Order of two Bloch levels at k = (0, 0, 1) in a body-centred tetragonal lattice with space group I4/mmm

A particle in the infinite continuum has H = −∇² + V, with

V = −0.6 C₁
C₁ = cos x cos z + cos y cos z

The coordinates are the phases bᵢ·r of the conventional cell's reciprocal basis, so ∇² = ∂x² + ∂y² + 0.75∂z², with energies in units of ħ²b₁²/2m. Reciprocal vectors G = (h, j, l) have integer entries with h + j + l even, and |G|² = h² + j² + 0.75l².

At Bloch vector k = (0, 0, 1), sector A is even under (x, y, z) → (−x, y, z) and (y, x, z), and odd under (x, y, −z). Sector B is even under (−x, y, z), (−x, y, −z) and (−y, −x, z). Bound their lowest levels, E_A and E_B, and Δ = E_B − E_A.

Bounds are rounded outwards (lower ones down, upper ones up). Percentages, and bounds on Δ for this V, come from the printed numbers.

Term by term, V ≥ v = −(0.6×2) = −1.2.

Sector A has symmetrized waves of kinetic energy 0.75, 2.75, 4, …, of which seven are needed.

function | kinetic energy t | mean square
f₁ = sin z | 0.75 | 1/2
f₂ = cos x cos y sin z | 2.75 | 1/8
f₃ = cos x sin 2z + cos y sin 2z | 4 | 1/2
f₄ = cos 2x sin z + cos 2y sin z | 4.75 | 1/2
f₅ = sin 3z | 6.75 | 1/2
f₆ = cos x cos y sin 3z | 8.75 | 1/8
f₇ = cos 2x sin 3z + cos 2y sin 3z | 10.75 | 1/2

C₁f₁ = (1/2) f₃
Vf₁ = −0.3 f₃
C₁f₃ = (1/2) f₁ + f₂ + (1/4) f₄ + (1/2) f₅ + f₆ + (1/4) f₇
Vf₃ = −0.3 f₁ − 0.6 f₂ − 0.15 f₄ − 0.3 f₅ − 0.6 f₆ − 0.15 f₇

So f₁ has energy θ = 0.75, and squared couplings (after normalization) w₃ = 0.3² = 0.09. Orthogonal to f₁ and f₃, H ≥ t + v ≥ 2.75 − 1.2 = 1.55. So E = 0.7212 is a lower bound if the Schur complement of H − E on f₁ and f₃ is nonnegative. Each other function lowers that by at most the product of its couplings over t + v − E, which leaves 1/2 × [[a, b], [b, c]], with
a = 0.0288
c = 3.2788 − 0.09/0.8288 − 0.0225/2.8288 − 0.09/4.8288 − 0.09/6.8288 − 0.0225/8.8288 ≥ 3.12788
b = −0.3
As a > 0 and ac ≥ b², E_A ≥ 0.7212. From above, f₁ + u f₃ has energy (0.75 − 0.6 u + 4 u²)/(1 + u²), and u = 0.092 gives E_A ≤ 0.7226.

Sector B starts at t = 0.75, 1, 2.75, …, of which five are needed.

function | t | mean square
g₁ = cos z | 0.75 | 1/2
g₂ = cos x + cos y | 1 | 1
g₃ = cos x cos y cos z | 2.75 | 1/8
g₄ = cos x cos 2z + cos y cos 2z | 4 | 1/2
g₅ = cos 2x cos z + cos 2y cos z | 4.75 | 1/2

C₁g₁ = (1/2) g₂ + (1/2) g₄
Vg₁ = −0.3 g₂ − 0.3 g₄
C₁g₂ = g₁ + 2 g₃ + (1/2) g₅
Vg₂ = −0.6 g₁ − 1.2 g₃ − 0.3 g₅

Here θ = 0.75, and w₂ = 0.3²×2 = 0.18 and w₄ = 0.3² = 0.09. Keeping g₁ and g₂, with E = 0.34 below 2.75 − 1.2:
a = 0.41 − 0.09/2.46 ≥ 0.373
c = 1.32 − 0.36/1.21 − 0.09/3.21 ≥ 0.994
b = −0.6
As a > 0 and ac ≥ b², E_B ≥ 0.34. From above, g₁ + u g₂ has energy (0.75 − 1.2 u + 2 u²)/(1 + 2 u²), and u = 0.53 gives E_B ≤ 0.44.

So far −0.3826 ≤ Δ ≤ −0.2812, which already puts B lower. Now let P project on a sector's n functions of least kinetic energy, listed above or not. Ritz's upper bound ignores the rest. Schur's lower bound keeps the couplings to them, but lowers V to −1.2 among them. Aronszajn's lowers W = V + 1.2 ≥ 0 to WP(PWP)⁻¹PW, and also bounds the second level, which Temple's inequality needs.

sector | n | Ritz (upper) | Schur | Aronszajn | Temple | (upper − best lower)/splitting | time
A | 1 | 0.750 | 0.706 | 0.708 | 0.637 | 12% | 4 ms
A | 3 | 0.72217 | 0.72179 | 0.72181 | 0.72117 | 0.10% | 4 ms
A | 8 | 0.721890 | 0.721866 | 0.721866 | 0.721784 | 0.0070% | 4 ms
A | 19 | 0.72186933 | 0.72186931 | 0.72186931 | 0.72186929 | 5.8×10⁻⁶% | 4 ms
B | 1 | 0.75 | −0.37 | −0.24 | −1.29 | 288% | 4 ms
B | 3 | 0.404 | 0.368 | 0.371 | 0.294 | 9.6% | 4 ms
B | 7 | 0.37872 | 0.37844 | 0.37845 | 0.37657 | 0.079% | 3 ms
B | 16 | 0.37847804 | 0.37847786 | 0.37847787 | 0.37847526 | 5.0×10⁻⁵% | 4 ms

Hence −0.34339146 ≤ Δ ≤ −0.34339127, and B is lower. Among all the levels at this k (uncertified), E_A is band 2 and E_B is band 1.

First-order perturbation theory gives Δ = 0, missing the splitting. Second order gives 0.75 − 0.09/3.25 ≈ 0.72231 for A, which is provably too high, by about 0.13% of |Δ|. For B it gives 0.75 − 0.18/0.25 − 0.09/3.25 ≈ 0.00231, which is provably too low, by about 110% of |Δ|.

With λV in place of V, the two unrounded second-order sums predict Δ ≈ −0.72 λ².

λ | predicted | certified Δ
−1 | −0.720 | [−0.344, −0.343]
0.25 | −0.0450 | [−0.0396, −0.0395]
0.5 | −0.180 | [−0.127, −0.126]
1 | −0.720 | [−0.344, −0.343]
2 | −2.88 | [−0.836, −0.835]
4 | −11.5 | [−1.82, −1.81]